Pairing of 35 active electrons in levels of a periodic 4×6 tight-binding lattice: quasi-spin bounds

The model keeps seven levels at ε = 0, 1, 2, 3, 4, 5, 6 (in model units), with room for 1, 2, 2, 6, 2, 6, 2 time-reversed pairs. Of the 35 electrons, one in level 5 stays unpaired (seniority 1), and its fixed energy 4 is left out. With p_j pairs in level j, and S₊ = Σ S_j₊ creating a pair in any state,
H = 2 p₂ + 4 p₃ + 6 p₄ + 8 p₅ + 10 p₆ + 12 p₇ − G S₊S₋, G = 1.5.
Bound the lowest energy E in this sector.

Bounds are rounded outwards (lower ones down, upper ones up), and the terms that go into them to the safe side. Gaps come from the printed numbers, unless stated otherwise.

Blocking leaves Ω = 1, 2, 2, 6, 1, 6, 2 places for 17 pairs. The levels are quasi-spins 1/2, 1, 1, 3, 1/2, 3, 1, with S_j₊S_j₋ = p_j(Ω_j − p_j + 1). The Fermi sea p = (1, 2, 2, 6, 1, 5, 0) gives E ≤ 106 − 1.5·(1·1 + 2·1 + 2·1 + 6·1 + 1·1 + 5·2) = 73. The total quasi-spin is ≤ 10, so its Casimir gives S₊S₋ ≤ 17·4 = 68 and E ≥ 106 − 1.5·68 = 4. The state φ that attains 68 fills each level to 17/20, and has energy (17/20)·140 − 102 ≤ 17.0.

Cauchy–Schwarz. Here the hole ordering S₊S₋ = S₋S₊ + 14 does better. With weights w = 0.041, 0.086, 0.091, 0.292, 0.052, 0.317, 0.121 of sum 1, S₋S₊ ≤ Σ S_j₋S_j₊/w_j, so H ≥ Σ f_j(p_j) − 21 with convex f_j:
f₁ = −(1.5/0.041)(p + 1)(1 − p), increments 36.6
f₂ = 2 p − (1.5/0.086)(p + 1)(2 − p), increments 2.0, 36.9
f₃ = 4 p − (1.5/0.091)(p + 1)(2 − p), increments 4.0, 37.0
f₄ = 6 p − (1.5/0.292)(p + 1)(6 − p), increments −14.5, −4.3, 6.0, 16.3, 26.5, 36.8
f₅ = 8 p − (1.5/0.052)(p + 1)(1 − p), increments 36.8
f₆ = 10 p − (1.5/0.317)(p + 1)(6 − p), increments −8.9, 0.5, 10.0, 19.5, 28.9, 38.4
f₇ = 12 p − (1.5/0.121)(p + 1)(2 − p), increments 12.0, 36.8
The 17 smallest increments end at 36.8 (next: 36.9) and give p = (1, 1, 1, 6, 1, 5, 2), so E ≥ 0 − 32.89 − 28.97 + 36 + 8 + 21.6 + 24 − 21 ≥ 6.7.

Pair vibrations (RPA). Close the lowest six levels, with 18 pairs and energy 116. Let b = S_j₋/√Ω_j above and S_j₊/√Ω_j below. Then b†b is at most the number of excitations and [b, b†] ≤ 1, so Bogoliubov's sum of squares for true bosons, if stable, still bounds H from below. Give the bosons the coupling 0.1, and bound the other 1.4 of G by the Casimir. The modes solve
1/z + 2/(z − 2) + 2/(z − 4) + 6/(z − 6) + 1/(z − 8) + 6/(z − 10) + 2/(12 − z) = 1/0.1.
At z = 11.04 the left side is at most 0.091 + 0.222 + 0.285 + 1.191 + 0.329 + 5.770 + 2.084 < 1/0.1, so this chemical potential is stable, and the roots below that are ≤ 0.08, 2.16, 4.16, 6.57, 8.12 and 11.04. Their shifts from the closed levels give the zero-point energy, and the missing pair counts at the chemical potential, so E ≥ 116 − 11.04 − (0.08 − 0) − (2.16 − 2) − (4.16 − 4) − (6.57 − 6) − (8.12 − 8) − (11.04 − 10) − 1.4·68 ≥ 7.6.

Schur complement. The state φ draws 17 of 20 places without replacement, so its energy variance is (17·3/19)·[1208/20 − (140/20)²] ≤ 30.6. Orthogonal to φ the quasi-spin is ≤ 9, so S₊S₋ ≤ 16·3 and H ≥ 106 − 1.5·48 = 34. The lower root of (17 − E)(34 − E) = 30.6 gives E ≥ 15.35.

Barta. No off-diagonal element of H is positive, so E is at least the least local energy Hψ/ψ of any ψ > 0. With the amplitude Π x_j^p_j on each placement of the 17 pairs, Hψ/ψ = Σ 2ε_j p_j − G[17 + (Σ p_j/x_j)(Σ (Ω_j − p_j) x_j)]. For x = 1, 0.9461, 0.8928, 0.8391, 0.786, 0.7321, 0.6789, the five lowest of the 67 fillings p and the highest are
(1, 2, 2, 6, 1, 5, 0): 106 − 1.5·(17 + 20.6066·2.0899) ≥ 15.901
(1, 1, 0, 6, 1, 6, 2): 130 − 1.5·(17 + 21.6213·2.7317) ≥ 15.905
(0, 0, 2, 6, 1, 6, 2): 136 − 1.5·(17 + 21.8045·2.8922) ≥ 15.905
(1, 2, 0, 5, 1, 6, 2): 126 − 1.5·(17 + 21.4866·2.6247) ≥ 15.906
(1, 2, 2, 4, 0, 6, 2): 120 − 1.5·(17 + 21.2627·2.4642) ≥ 15.906
(0, 2, 2, 6, 1, 6, 0): 116 − 1.5·(17 + 20.9725·2.3578) ≥ 16.326
So E ≥ 15.901.

The projected BCS state (S₁₊ + 0.94 S₂₊ + 0.89 S₃₊ + 0.84 S₄₊ + 0.78 S₅₊ + 0.73 S₆₊ + 0.68 S₇₊)¹⁷|blocked⟩/17! has a squared norm of about 0.798, the t¹⁷ coefficient of (1 + t) (1 + 0.8836 t)² (1 + 0.7921 t)² (1 + 0.7056 t)⁶ (1 + 0.6084 t) (1 + 0.5329 t)⁶ (1 + 0.4624 t)². It has ⟨p⟩ ≈ 0.901, 1.78, 1.75, 5.18, 0.844, 4.94, 1.60 and, from unrounded values, Σ 2ε_j⟨p_j⟩ ≤ 117.0618 and ⟨S₊S₋⟩ ≥ 67.36838, so E ≤ 117.0618 − 1.5·67.36838 ≤ 16.010. Barta's least and greatest local energies Hψ/ψ for a converged ψ > 0 (67 components, 10 ms) give 16.008 ≤ E ≤ 16.009, with ⟨p⟩ ≈ 0.901, 1.78, 1.75, 5.17, 0.845, 4.95, 1.60. That upper bound is a gain of 56.991 on the sea, of which this projected state misses 0.0018%.

The column G = 1.5 gives the gap from each lower bound above to 16.009, as a share of that gain. The other two use their own gains, and retuned, unrounded bounds.
method | G = 0.375 | G = 1.5 | G = 6 | time
Casimir | 119% | 21% | 4.8% | <1 ms
Cauchy–Schwarz | 30% | 16% | 14% | 70 ms
bosons | 33% | 15% | 3.4% | 0.2 s
Schur | 68% | 1.2% | 0.012% | <1 ms
Barta | 3.9% | 0.19% | 0.010% | 30 ms